Boundary terms in a cluster bound for the Hubbard model on a chain with pentagons and four sites per cell at n = 1

Spin-½ electrons move on an infinite one-dimensional lattice with sites A, B, C and D in each cell. Each cell's bonds, with the far end's cell offset in brackets, are of five types:
  α: A–B
  β: B–C
  γ: B–D
  δ: C–B(1)
  ζ: D–C(1)
Coordination numbers are 1 for A, 4 for B, 3 for C, and 2 for D.

  H = −Σ_bonds t T_ij + Σ_sites U d_i,

with T_ij = Σ_σ (c†_iσ c_jσ + h.c.), n_i = n_i↑ + n_i↓ and d_i = n_i↑ n_i↓. Here t = 1 and U = 6. There is n = 1 electron per site, and e is the ground-state energy per site.

Take the clusters I = B0 C0 D0 B1 C1 and II = D0 A1 B1 C1 D1, with sites numbered 1 to 5 in that order. Sites are named by position, so B1 is site B of cell 1. Which equalities between the means of equivalent operators raise their lower bound on e most, starting from equal weights?

Bounds are rounded outwards (lower ones down, upper ones up). Gaps and percentages come from the printed numbers.

Averaging a ground state over the lattice's symmetries keeps its energy and gives equivalent terms equal means. So if a cluster operator h has the same total coefficient, for each type of term, as one cell of H − μ Σ n_i, then 4e − 4μ = ⟨h⟩, which is at least the lowest level λ of h over all sectors of particle number and Sᶻ. Each bound has its own best μ, and a cluster's means refer to a mixture of the lowest states of h with the right density. Cluster I has the bonds β 12 45, γ 13, δ 24, ζ 35. Cluster II has the bonds α 23, β 34, γ 35, ζ 14. Equal weights on all their symmetric copies give
  h on I = −(1/3)(T_12 + T_45) − 0.5(T_13 + T_35) − T_24 + 2(d_1 + d_2 + d_3 + d_4 + d_5) − μ[(1/3)(n_1 + n_2 + n_3 + n_4 + n_5)],
  h on II = −T_23 − (1/3) T_34 − 0.5(T_14 + T_35) + 6 d_2 + 2(d_1 + d_3 + d_4 + d_5) − μ[n_2 + (1/3)(n_1 + n_3 + n_4 + n_5)],
and, adding the two λ, e ≥ −0.8445 at μ ≈ 3.00. The largest sector has 100 states. Some of the means that should agree are (uncertified)
  d_1 in I 0.062, d_4 in I 0.145, d_3 in II 0.100;
  d_2 in I 0.145, d_5 in I 0.062, d_4 in II 0.080;
  d_3 in I 0.107, d_1 in II 0.074, d_5 in II 0.033;
  T_13 in I 1.045, T_35 in II 0.654;
  T_35 in I 1.045, T_14 in II 1.401.

Upper bounds come from trial states. Uncorrelated sites, filled at random so as to minimize just the on-site terms, have energy 0. A Hartree–Fock state in a tripled cell (local spins up to 0.47, hardly any net spin) gives e ≤ −0.3612. Matrix-product states of bond dimension 16, 40 and 100 give e ≤ −0.4333, −0.4602 and −0.4649. A gap is the distance from a lower bound to −0.4649, relative to the energy 0.4649 gained over the uncorrelated sites.

If operators F and G are equivalent in the lattice, a multiple of F − G may be added to h, and the best one forces ⟨F⟩ = ⟨G⟩. We write S_i for the spin at i, X_ij = Σ_σ (c†_iσ c_jσ + h.c.) n_i,−σ, Y_ij = Σ_σ (c†_iσ c_jσ + h.c.)(n_i,−σ − n_j,−σ)² and S_ij = ½ c†_i σ c_j + h.c. (σ being the Pauli matrices). For the five types of operator whose means disagree most, among simple ones on up to three orbitals, imposing just the most violated relation gives
  Y_14 in II − Y_35 in I, with mean 0.431: e ≥ −0.8391;
  n_2 T_13 in I − n_4 T_35 in II, with mean 0.406: e ≥ −0.8409;
  T_13 in I − T_35 in II, with mean 0.391: e ≥ −0.8409;
  Y_13 in I − Y_35 in II, with mean 0.368: e ≥ −0.8412;
  T_14 in II − T_35 in I, with mean 0.356: e ≥ −0.8407.
Each step below makes such trials and keeps the best, reoptimizing all coefficients. An arrow is a translation, and ~ another symmetry.
step | F | G | their sites | ⟨F⟩, ⟨G⟩ before | both after | lower bound | its rise as a share of the starting gap
1 | Y_14 in II | Y_35 in I | D0 C1 → D0 C1 | 1.384, 0.953 | 1.216 | −0.8391 | 1.4%
2 | S_3·S_5 in I | S_1·S_4 in II | D0 C1 → D0 C1 | −0.459, −0.646 | −0.543 | −0.8301 | 2.4%
3 | T_45 in II | T_23 in I | C1 D1 → C0 D0 | 0.000, −0.173 | −0.065 | −0.8271 | 0.8%
4 | Y_34 in II | Y_45 in I | B1 C1 → B1 C1 | 0.311, 0.124 | 0.182 | −0.8246 | 0.7%
5 | d_4 in I | d_1 in I | B1 → B0 | 0.145, 0.036 | 0.093 | −0.8103 | 3.8%
6 | n_1 n_2 in I | n_4 n_5 in I | B0 C0 → B1 C1 | 1.092, 0.910 | 1.004 | −0.8037 | 1.7%
7 | T_12 in I | T_45 in I | B0 C0 → B1 C1 | 0.472, 0.211 | 0.284 | −0.8004 | 0.9%
8 | X_13 in I | X_35 in II | B0 D0 → B1 D1 | 0.531, 0.327 | 0.419 | −0.7976 | 0.7%
9 | n_1 n_3 in II | n_3 n_4 in I | D0 B1 → D0 B1 | 1.028, 0.949 | 0.993 | −0.7957 | 0.5%
10 | T_35 in I | T_14 in II | D0 C1 → D0 C1 | 1.271, 1.202 | 1.255 | −0.7925 | 0.8%
11 | S_5·S_34 in I | S_4·S_13 in II | C1 D0 B1 → C1 D0 B1 | −0.036, −0.124 | −0.072 | −0.7909 | 0.4%
12 | n_1 in I | n_4 in I | B0 → B1 | 1.069, 1.007 | 1.003 | −0.7811 | 2.6%

At step 12 the largest mismatch, 0.122 between n_4 T_13 in II and n_5 T_34 in I, would have gained 0.0010, against 0.0098 for the one kept. Steps 1, 2, 3, 4, 6, 8, 9 and 11 bring in operators that h did not contain. Rounded to three decimals, the final certificate, at μ = 2.902, adds to h
  0.661(Y_14 in II − Y_35 in I) + 0.335(S_3·S_5 in I − S_1·S_4 in II) + 0.099(T_45 in II − T_23 in I) + 0.095(Y_34 in II − Y_45 in I) + 2.12(d_4 in I − d_1 in I) + 0.038(n_1 n_2 in I − n_4 n_5 in I) + 0.099(T_12 in I − T_45 in I) + 0.065(X_13 in I − X_35 in II) − 0.054(n_1 n_3 in II − n_3 n_4 in I) + 0.578(T_35 in I − T_14 in II) + 0.151(S_5·S_34 in I − S_4·S_13 in II) + 0.998(n_1 in I − n_4 in I).
With 0, 1, 2, … electrons the lowest levels are about 0.00, −2.67, −4.31, −5.60, −6.797, −6.797, −6.797, −5.42, −4.04, −2.32, 0.54 on I; 0.00, −3.35, −5.47, −7.15, −7.935, −7.935, −7.935, −7.15, −5.47, −3.27, 0.24 on II. The proved minima give e ≥ [−6.7972 − 7.9352 + 2.902 × 4]/4 = −0.7811.

Optimizing the weights of H's terms imposes 16 relations and gives −0.7446. Whole families, with P_ij = c†_i↑ c†_i↓ c_j↓ c_j↑ + h.c. and R_kij = c†_k↑ c†_k↓ (c_i↓ c_j↑ + c_j↓ c_i↑) + h.c., add to that:
family | more relations | lower bound | share of that gap closed
+ S_k·S_ij | 6 | −0.7411 | 1.3%
+ Y_ij | 6 | −0.7420 | 0.9%
+ P_ij | 6 | −0.7431 | 0.5%
+ n_i d_j | 12 | −0.7433 | 0.5%
+ n_i n_j | 6 | −0.7433 | 0.5%
+ X_ij | 12 | −0.7433 | 0.5%
+ T_ij | 2 | −0.7436 | 0.4%
+ n_k T_ij | 6 | −0.7437 | 0.3%
+ d_k T_ij | 6 | −0.7437 | 0.3%
+ d_k S_i·S_j | 6 | −0.7439 | 0.3%
+ n_k S_i·S_j | 6 | −0.7440 | 0.2%
+ R_kij | 6 | −0.7440 | 0.2%
+ S_i·S_j | 6 | −0.7441 | 0.2%
+ n_k n_i n_j | 2 | −0.7443 | 0.1%
+ the families on up to two orbitals together | 56 | −0.7385 | 2.2%
+ the families on up to three orbitals together | 94 | −0.7358 | 3.1%
The first eight families' largest mismatches at the optimized weights are S_1·S_23 in I −0.039 against S_3·S_45 in II −0.146; Y_45 in II 0.007 against Y_23 in I −0.090; P_23 in I 0.001 against P_45 in II −0.051; n_3 d_2 in I 0.099 against n_5 d_4 in II 0.073; n_2 n_3 in I 1.003 against n_4 n_5 in II 0.954; X_45 in II 0.063 against X_23 in I −0.071; T_45 in II 0.014 against T_23 in I −0.173; n_3 T_45 in II −0.050 against n_1 T_23 in I −0.233.
The family d_i d_j, with six relations, gains next to nothing alone and has no row. The last row took 11 s from a warm start, and the twelve chosen relations reach 58% of its gain over their starting point.

The gap 0.2709 of the best bound splits among the terms of H by the difference of their uncertified means:
term | coefficient per site | mean in the bound | in the best trial state | part of the gap
d_i on A | 1.5 | 0.059 | 0.039 | −0.030
d_i on B | 1.5 | 0.094 | 0.085 | −0.014
d_i on C | 1.5 | 0.096 | 0.073 | −0.035
d_i on D | 1.5 | 0.093 | 0.059 | −0.051
T_ij on α bonds | −0.25 | 1.213 | 0.933 | 0.070
T_ij on β bonds | −0.25 | 0.300 | 0.477 | −0.044
T_ij on γ bonds | −0.25 | 0.672 | 0.530 | 0.036
T_ij on δ bonds | −0.25 | 1.476 | 0.502 | 0.244
T_ij on ζ bonds | −0.25 | 1.333 | 0.954 | 0.095

Result: −0.7358 ≤ e ≤ −0.4649, a gap of 58%. The lower bound comes from adding the families on up to three orbitals together, by a separate certificate that is not shown. The best mean-field energy found, −0.3612, is too high by 0.1037 to 0.3746.